Sums of squares for a spin-½ chain with XXZ, ZYY and XZ terms

Each site n ∈ ℤ has a spin ½, with Pauli matrices Xₙ, Yₙ, Zₙ, and

H = Σₙ [XₙXₙ₊₁Zₙ₊₂ + ZₙYₙ₊₁Yₙ₊₂ + XₙZₙ₊₁].

Bound the ground-state energy per site, e, by writing H as a constant plus squares.

Bounds are rounded outwards (lower ones down, upper ones up), but values after ≈ are rounded to the nearest. Gaps come from the printed numbers.

Term by term, e ≥ −3. Anticommuting terms do better, with a term shared among its translates where that helps: (0.5X₁X₂Z₃ + Z₁Y₂Y₃ + 0.5X₃X₄Z₅ + X₃Z₄)² = 2.5, so e ≥ −√2.5 ≥ −1.582.

A square A†A has a nonnegative mean, and a Pauli string's lies in [−1, 1]. Write ≃ for equality once summed over translates.
A = 3 + 2X₃Z₄ + X₁X₂Z₃ + 2Z₁Y₂Y₃ + X₃X₄Z₅ has A†A = 19 + 12X₃Z₄ + 6X₁X₂Z₃ + 12Z₁Y₂Y₃ + 6X₃X₄Z₅ ≃ 19 + 12X₁Z₂ + 12X₁X₂Z₃ + 12Z₁Y₂Y₃.
The summand of H is then ≃ (1/12) A†A − 19/12, so e ≥ −19/12 ≈ −1.5833. That does no better than the anticommuting sets.

Matrix-product states of bond dimension χ give e ≤ −1.296 (χ = 2), −1.305 (χ = 4), −1.310 (χ = 8) and −1.311 (χ = 16 to 32). The best product state found has −0.870, which puts the correlation energy at about 0.441. Gaps to −1.311 below are fractions of that.

A semidefinite program finds the best squares built from all strings, of limited length, in a window of sites, with leftover terms of H bounded by their size:

most factors | most sites spanned | window | strings | e ≥ | gap | time
1 | 1 | 4 | 13 | −3 | 383% | 0.02 s
1 | 1 | 12 | 37 | −3 | 383% | 0.03 s
2 | 2 | 4 | 40 | −1.709 | 90% | 0.04 s
2 | 2 | 10 | 112 | −1.678 | 83% | 0.5 s
2 | 3 | 6 | 100 | −1.487 | 40% | 0.3 s
3 | 3 | 4 | 112 | −1.543 | 53% | 0.2 s
3 | 3 | 6 | 208 | −1.372 | 14% | 2 s
2 | 3 | 10 | 184 | −1.475 | 37% | 2 s

So −1.372 ≤ e ≤ −1.311. The lower bound comes from the row (3, 3, 6), by a separate certificate that is not printed. The row (2, 3, 6) falls from −1.487 to −1.526 when the squares may not use Yₙ anywhere, −1.522 without Xₙ, −1.521 without Zₙ, −1.520 without ZₙYₙ₊₁, −1.509 without XₙXₙ₊₁, −1.508 without ZₙZₙ₊₁, −1.508 without ZₙXₙ₊₁ and −1.505 without XₙYₙ₊₁. Other strings, which it uses no more than these, were not tested.

uncertified mean | best row's optimum | trial state
XₙXₙ₊₁Zₙ₊₂ | −0.383 | −0.383
ZₙYₙ₊₁Yₙ₊₂ | −0.494 | −0.398
XₙZₙ₊₁ | −0.495 | −0.530